Pairing of 8 active protons in the orbits above ¹³²Sn: quasi-spin bounds

Above a frozen core, the model keeps five levels (g7/2, d5/2, d3/2, h11/2, s1/2) at ε = 0, 1, 2.4, 2.8, 3 MeV, with room for Ω = 4, 3, 2, 6, 1 time-reversed pairs. All 8 protons are paired (seniority 0). With p_j pairs in level j, and S₊ = Σ S_j₊ creating a pair in any state,
H = 2 p₂ + 4.8 p₃ + 5.6 p₄ + 6 p₅ − G S₊S₋, G = 0.1 MeV.
Bound the lowest energy E in this sector.

Bounds are rounded outwards (lower ones down, upper ones up), and the terms that go into them to the safe side. Gaps come from the printed numbers, unless stated otherwise.

The levels are quasi-spins 2, 3/2, 1, 3, 1/2, with S_j₊S_j₋ = p_j(Ω_j − p_j + 1). The Fermi sea p = (4, 0, 0, 0, 0) gives E ≤ 0 − 0.1·(4·1) = −0.4. The total quasi-spin is ≤ 8, so its Casimir gives S₊S₋ ≤ 4·13 = 52 and E ≥ 0 − 0.1·52 = −5.2. The state φ that attains 52 fills each level to 1/4, and has energy (1/4)·55.2 − 5.2 ≤ 8.6000.

Two-level pieces. Write H as a sum of four pieces, each with one step of the spectrum and a share of G, so that E is at least the sum of their minima. With q pairs above level k, a piece is tridiagonal in q, for two quasi-spins that Perron–Frobenius makes maximal.
k | piece | quasi-spins | q | lowest ≥
1 | 2 q − 0.0793 S₊S₋ | 2, 6 | 0 to 4 | −0.66959
2 | 2.8 q − 0.0205 S₊S₋ | 7/2, 9/2 | 0 to 4 | −0.35093
3 | 0.8 q − 0.0001 S₊S₋ | 9/2, 7/2 | 0 to 4 | −0.00241
4 | 0.4 q − 0.0001 S₊S₋ | 15/2, 1/2 | 0 to 1 | −0.00481
Piece 1 has diagonal (−0.3172, 0.5726, 1.7796, 3.3038, 5.1452) and off-diagonal −0.0793·(√48, √132, √180, 12). Shifted by 0.66959, its pivots are 0.352, 0.386, 0.297, 0.157, 0.044 > 0.
Piece 2 has diagonal (−0.328, 2.308, 5.026, 7.826, 10.708) and off-diagonal −0.0205·(12, √240, √252, √168). Shifted by 0.35093, its pivots are 0.0229, 0.0198, 0.275, 7.79, 11 > 0.
Piece 4 has diagonal (−0.0048, 0.396) and off-diagonal −0.0001·(√48). Shifted by 0.00481, its pivots are 1.00×10⁻⁵, 0.35 > 0.
Summing all four, E ≥ −1.0278.

Barta. No off-diagonal element of H is positive, so E is at least the least local energy Hψ/ψ of any ψ > 0. With the amplitude Π x_j^p_j on each placement of the 4 pairs, Hψ/ψ = Σ 2ε_j p_j − G[4 + (Σ p_j/x_j)(Σ (Ω_j − p_j) x_j)]. For x = 1, 0.208, 0.103, 0.0886, 0.0832, the five lowest of the 49 fillings p and the highest are
(0, 3, 1, 0, 0): 10.8 − 0.1·(4 + 24.13182·4.7178) ≥ −0.9850
(0, 0, 0, 4, 0): 22.4 − 0.1·(4 + 45.14673·5.0904) ≥ −0.9815
(0, 0, 0, 3, 1): 22.8 − 0.1·(4 + 45.87928·5.0958) ≥ −0.9792
(4, 0, 0, 0, 0): 0 − 0.1·(4 + 4·1.4448) ≥ −0.9780
(0, 3, 0, 1, 0): 11.6 − 0.1·(4 + 25.70976·4.7322) ≥ −0.9664
(2, 0, 0, 1, 1): 11.6 − 0.1·(4 + 25.30592·3.273) ≥ 2.9173
So E ≥ −0.9850.

Pair vibrations (RPA). Close the lowest level, with four pairs and energy 0. Let b = S_j₋/√Ω_j above and S_j₊/√Ω_j below. Then b†b is at most the number of excitations and [b, b†] ≤ 1, so Bogoliubov's sum of squares for true bosons, if stable, still bounds H from below. The modes solve
4/z + 3/(2 − z) + 2/(4.8 − z) + 6/(5.6 − z) + 1/(6 − z) = 1/0.1.
At z = 0.68748 the left side is at most 5.81836 + 2.28568 + 0.48632 + 1.22137 + 0.18824 < 1/0.1, so this chemical potential is stable, and the root below that is ≤ 0.68748. Its shift from the closed level gives the zero-point energy, so E ≥ 0 − (0.68748 − 0) ≥ −0.6875.

Cauchy–Schwarz. With weights w = 0.64708, 0.17742, 0.04453, 0.1134, 0.01757 of sum 1, S₊S₋ ≤ Σ S_j₊S_j₋/w_j, so H ≥ Σ f_j(p_j) with convex f_j:
f₁ = −(0.1/0.64708) p(5 − p), increments −0.6182, −0.3091, 0, 0.3091
f₂ = 2 p − (0.1/0.17742) p(4 − p), increments 0.3091, 1.4364, 2.5636
f₃ = 4.8 p − (0.1/0.04453) p(3 − p), increments 0.3086, 4.8000
f₄ = 5.6 p − (0.1/0.1134) p(7 − p), increments 0.3090, 2.0727, 3.8363, 5.6000, 7.3637, 9.1273
f₅ = 6 p − (0.1/0.01757) p(2 − p), increments 0.3085
The 4 smallest increments end at 0.3085 (next: 0.3086) and give p = (3, 0, 0, 0, 1), so E ≥ −0.92725 + 0 + 0 + 0 + 0.30848 ≥ −0.6188.

The projected BCS state (S₁₊ + 0.085 S₂₊ + 0.034 S₃₊ + 0.029 S₄₊ + 0.027 S₅₊)⁴|0⟩/4! has a squared norm of about 1.12, the t⁴ coefficient of (1 + t)⁴ (1 + 0.007225 t)³ (1 + 0.001156 t)² (1 + 0.000841 t)⁶ (1 + 0.000729 t). It has ⟨p⟩ ≈ 3.89, 0.0800, 0.00860, 0.0188, 0.00271 and, from unrounded values, Σ 2ε_j⟨p_j⟩ ≤ 0.322721 and ⟨S₊S₋⟩ ≥ 9.259813, so E ≤ 0.322721 − 0.1·9.259813 ≤ −0.60326. Barta's least and greatest local energies Hψ/ψ for a converged ψ > 0 (49 components, 10 ms) give −0.60791 ≤ E ≤ −0.60790, with ⟨p⟩ ≈ 3.88, 0.0853, 0.00906, 0.0197, 0.00285. That upper bound is a gain of 0.2079 MeV on the sea, of which this projected state misses 2.2%.

The column G = 0.1 gives the gap from each lower bound above to −0.60790, as a share of that gain. The other two use their own gains, and retuned, unrounded bounds.
method | G = 0.025 | G = 0.1 | G = 0.4 | time
Casimir | 13647% | 2209% | 128% | <1 ms
two-level pieces | 112% | 202% | 9.2% | 60 ms
Barta | 276% | 181% | 8.5% | 40 ms
bosons | 2.2% | 38% | 66% | 80 ms
Cauchy–Schwarz | 0.078% | 5.2% | 39% | 80 ms